Two-dimensional H in a trap and in an electric field of 200: finding a lower bound with a short, complete proof

An electron moves in the xz plane at distance r from a nucleus of charge 1 fixed at the origin. A harmonic trap of frequency 30 is centred on the origin. An electric field of 200 is parallel to z. E is the ground-state energy. In atomic units
  H = −∇²/2 + V, with V = −1/r + 200z + 450r².
A large variational calculation gives a computed E, which guides the searches but is not used in the proofs. The task is to prove a lower bound without a basis set, and to find an upper bound.

The configurations are |z| ≤ r. The lowest state is unique and has no nodes, so it is a function of r and z. With Δ = ∇²,
  |∇r|² = 1, |∇z|² = 1, ∇r·∇z = z/r, Δr = 1/r, Δz = 0.

The local energy of φ = exp(−S) is
  W = Hφ/φ = V + ΔS/2 − |∇S|²/2.
For any state ψ of this form, integration by parts gives ⟨ψ|H − W|ψ⟩ = ∫|∇ψ − ψ∇φ/φ|²/2 ≥ 0, so E ≥ inf W (Barta's inequality). Here S must be finite inside the region. It may have cusps, but no kink across a line, which would add a delta function to W. To be checked by hand, the proof must be short, so allow at most 15 terms in the numerator of W minus a constant, as one fraction in r and z. Limits are for ε → 0⁺. Proved bounds are rounded outwards.

A beam search adds simple terms to S one at a time, within that limit, with constants sized from the variational calculation. At each step it keeps up to three forms of S, judged by their gap to the computed E and the length of the numerator, and in all it tries about 50. The steps below retrace the start of the winning form, and show in hindsight that all but the last fall short of the final bound. Each new term is compared with others that are picked afterwards, from those that do clearly worse, or from the best few of those that are too long for the search.

Start with S = αr + βz, for which
  W = (α − 2)/(2r) − α²/2 − β²/2 − αβz/r + 200z + 450r².
A search over simple configurations finds a few that bound inf W from above.
  At r = 0.2, z = −0.2 (along −z), W is W₁ = −α²/2 + αβ − β²/2 + 5α/2 − 27.
  At r = 0.2, z = 0 (at 90° to +z), W is W₂ = −α²/2 − β²/2 + 5α/2 + 13.
So inf W ≤ 3W₁/4 + W₂/4 = −α²/2 + 3αβ/4 − β²/2 + 5α/2 − 17 = −69/7 − (4α − 3β − 10)²/32 − (7β − 30)²/224. Whatever the coefficients, that is at most −9.

Some candidates for a term γf, with all the coefficients optimized (computed):
  f | terms in the numerator | best γ | inf W
  z²/(0.05 + r²) | 32 | −0.42 | −11.0
  z² | 7 | 8.9 | −13.3
  ln(1 + r − z) | 17 | −5.7 | −12.4
  r² | 6 | 11 | −2.9
  z³/r | 11 | no gain (meaning under about 1% of what is left to gain)
The winning form has f = r², for which Δf = 4, so that S = αr + βz + γr².
The winning form has two more terms, z² and rz, which raise inf W to about −0.9 (computed). But no short proof is found beyond this step, so stop here.
This step's optimum has α ≈ 2.11, β ≈ 5.42 and γ ≈ 11.4. To leave room to round the coefficients, aim for E ≥ −3.4. The best bound proved along the way is E ≥ −1, with S = 2r + 11z/2 + 13r² − 3z²/4 + 3rz/2, but its proof is not short enough to check by hand.

Round the coefficients to fractions one at a time, optimizing the rest again. Repeat with larger denominators, and keep the shortest proof found. With S = 11r/5 + 27z/5 + 57r²/5,
  ∂S/∂r = 11/5 + 114r/5
  ∂S/∂z = 27/5
  ΔS = 11/(5r) + 228/5
Multiply W + 3.4 by D = 50r, which is positive, one part at a time:
  D(V + 3.4) = −50 + 170r + 10000rz + 22500r³
  DΔS/2 = 55 + 1140r
  D|∇S|²/2 = r(11 + 114r)² + 54z(11 + 114r) + 729r
    = 850r + 594z + 2508r² + 6156rz + 12996r³
  N = D(W + 3.4) = 5 + 460r − 594z − 2508r² + 3844rz + 9504r³
Put z = 2rv − r, with r ≥ 0 and 0 ≤ v ≤ 1. Then
  N = 5 + 1054r − 6352r² − 1188rv + 9504r³ + 7688r²v = (1 − 3r)²(1 − v)(5 + 977r) + 4v(1 − 18r)² + 107r(1 − v)(2 − 5r)²/4 + v + 10rv + 169r³/4 + 40r²v + 37847r³v/4
In the final forms, every term is a product of squares and of factors that are nonnegative in the allowed ranges, so W ≥ −3.4 everywhere, and E ≥ −3.4.

For an upper bound, try ψ = P exp(−S), with S = αr and P a polynomial. With the parameters optimized (computed), a constant polynomial gives 24.07. Add up to three more terms, one at a time, for as long as each closes at least 5% of the gap to the computed E and leaves the working short.
For the first of them, eight candidates are tried. The best, and a few of those that do clearly worse, would give:
  rz: 18.34
  rz²: 23.27
  r³: 22.72
  z: 11.76
  z²: 23.22
Keep z.
The other seven are tried for the next term, and are listed in the same way:
  rz²: 11.28
  r: 7.78
  r²z: 9.71
Keep r.
The other six are tried for the next term, and are listed in the same way:
  rz²: 7.72
  r³: 7.21
  z²: 6.98
  r²: 7.28
  r²z: 7.75
Keep z².

Take S = 8r and P = 1 − 9z + 4r + 10z². By the variational principle E ≤ ⟨WP² + |∇P|²/2⟩/⟨P²⟩, where ⟨X⟩ is the mean of X with weight exp(−2S). Here
  W = V + ΔS/2 − |∇S|²/2 = 3/r − 32 + 200z + 450r²
  P² = 1 + 8r − 18z + 16r² − 72rz + 101z² + 80rz² − 180z³ + 100z⁴
  |∇P|²/2 = 97/2 − 36z/r + 80z²/r − 180z + 200z²
Averaged over directions, z → 0, z² → r²/2, z³ → 0, z⁴ → 3r⁴/8 and z⁵ → 0. The radial integral has the weight r, with r from 0 to ∞. Every integrand is then a polynomial times an exponential, and ∫rⁿ exp(−kr) = n!/kⁿ⁺¹.
With the exact means, ⟨P²⟩ ≈ 3.862 and ⟨WP² + |∇P|²/2⟩ ≈ 27.45, which proves E ≤ 7.11.

Together, −3.4 ≤ E ≤ 7.11, a window of 10.51.